9 repelling beads joined by 9 springs

Classical beads a to i move in a plane. Each of the springs ab, bc, cd, de, di, ef, ei, fg, gh has the energy r²/2, and each of the 36 pairs of beads adds −ln r, r being their distance. Springs can cross. Enclose the lowest energy E₀.

Bounds are rounded outwards (lower ones down, upper ones up), and the best c down. Gaps come from the printed bounds.

For any w > 0, −ln r ≥ m(w) − wr²/2 with m = (1 + ln w)/2, and equality at w = 1/r². Giving each pair a weight w leaves Σ m(w) plus a quadratic form in the positions, with the matrix Ω = L − L(w), where L is the springs' graph Laplacian and L(w) that of the weights. So Ω ⪰ 0 proves E₀ ≥ Σ m(w).

Equal weights. The degrees are 1, 2, 2, 3, 3, 2, 2, 1, 2, and det(λ − L) = λ(λ − 3)²(λ³ − 6λ² + 7λ − 1)(λ³ − 6λ² + 9λ − 3). Its lowest nonzero root, 0.16576, must cover the eigenvalue 9w of L(w), so w = 0.01841 (rounded down) and E₀ ≥ −53.91.

Paths. There are 9, 8, 7, 6, 3, 2, 1 pairs at graph distances D = 1, 2, 3, 4, 5, 6, 7. Try w = c/D². By Cauchy–Schwarz a pair's r² is at most D times the sum of r² along a shortest path, so it loads each spring there by c/D, shared equally among such paths. The loads, divided by c, are
cd ef: 1 + 3/2 + 4/3 + 4/4 + 3/5 + 2/6 + 1/7 = 5.9095
de: 1 + 2/2 + 3/3 + 4/4 + 3/5 + 2/6 + 1/7 = 5.0762
bc fg: 1 + 2/2 + 3/3 + 3/4 + 2/5 + 2/6 + 1/7 = 4.6262
ab gh: 1 + 1/2 + 1/3 + 2/4 + 1/5 + 1/6 + 1/7 = 2.8429
di ei: 1 + 1/2 + 1/3 + 1/4 = 2.0833
Loads up to 1 keep Ω ⪰ 0, so c ≈ 0.1692. The unrounded c gives m ≈ −0.3883, −1.0814, −1.4869, −1.7746, −1.9977, −2.1800, −2.3342 and E₀ ≥ −45.89. Testing Ω directly allows c = 0.211, for −41.92.

Free weights. E is convex in the Gram matrix of the beads, so its minimum in 8 dimensions is easy to find, and its unrounded distances give the best w, here rounded down.
pairs | D | r | w | m
ab gh | 1 | 1.552 | 0.415 | 0.0603
bc fg | 1 | 2.153 | 0.215 | −0.2686
cd ef | 1 | 2.594 | 0.148 | −0.4553
de | 1 | 2.374 | 0.177 | −0.3658
di ei | 1 | 1.187 | 0.71 | 0.3288
ac fh | 2 | 3.705 | 0.0728 | −0.8100
bd eg | 2 | 4.747 | 0.0443 | −1.0584
ce df | 2 | 4.968 | 0.0405 | −1.1032
ci fi | 2 | 3.781 | 0.0699 | −0.8303
ad eh | 3 | 6.299 | 0.0252 | −1.3405
be dg | 3 | 7.121 | 0.0197 | −1.4636
bi gi | 3 | 5.934 | 0.0283 | −1.2824
cf | 3 | 7.562 | 0.0174 | −1.5256
ae dh | 4 | 8.673 | 0.0132 | −1.6638
ai hi | 4 | 7.486 | 0.0178 | −1.5143
bf cg | 4 | 9.715 | 0.0105 | −1.7782
af ch | 5 | 11.267 | 0.00787 | −1.9223
bg | 5 | 11.868 | 0.00709 | −1.9745
ag bh | 6 | 13.420 | 0.00555 | −2.0970
ah | 7 | 14.972 | 0.00446 | −2.2063
Ω has the diagonal 0.438, 1.255, 1.418, 1.822, 1.822, 1.418, 1.255, 0.438, 0.348, and exact elimination finds only the positive pivots 0.438, 0.473, 0.407, 0.451, 0.829, 0.811, 0.627, 0.001. So E₀ ≥ −40.470. Weights of 14 digits (<0.01 s) give −40.429727, and with the best of 150 descents in 2D,
−40.429727 ≤ E₀ ≤ −40.429726.

Relative to the spring energy, which the virial theorem fixes at 18, the gap is 75% with equal weights, 30% with paths, 8.3% with the best c and under 0.0001% with free weights. The relaxed optimum spans 1 dimension (numerically), with Σx² = 214 along its principal axis. In a ground state the form ½ Σ Ω_ij x_i·x_j of the 14-digit weights can't exceed their gap, 1×10⁻⁶. Past its lowest 2, the eigenvalues of that Ω exceed 0.080, so the squared distances from a line sum to at most 3×10⁻⁵.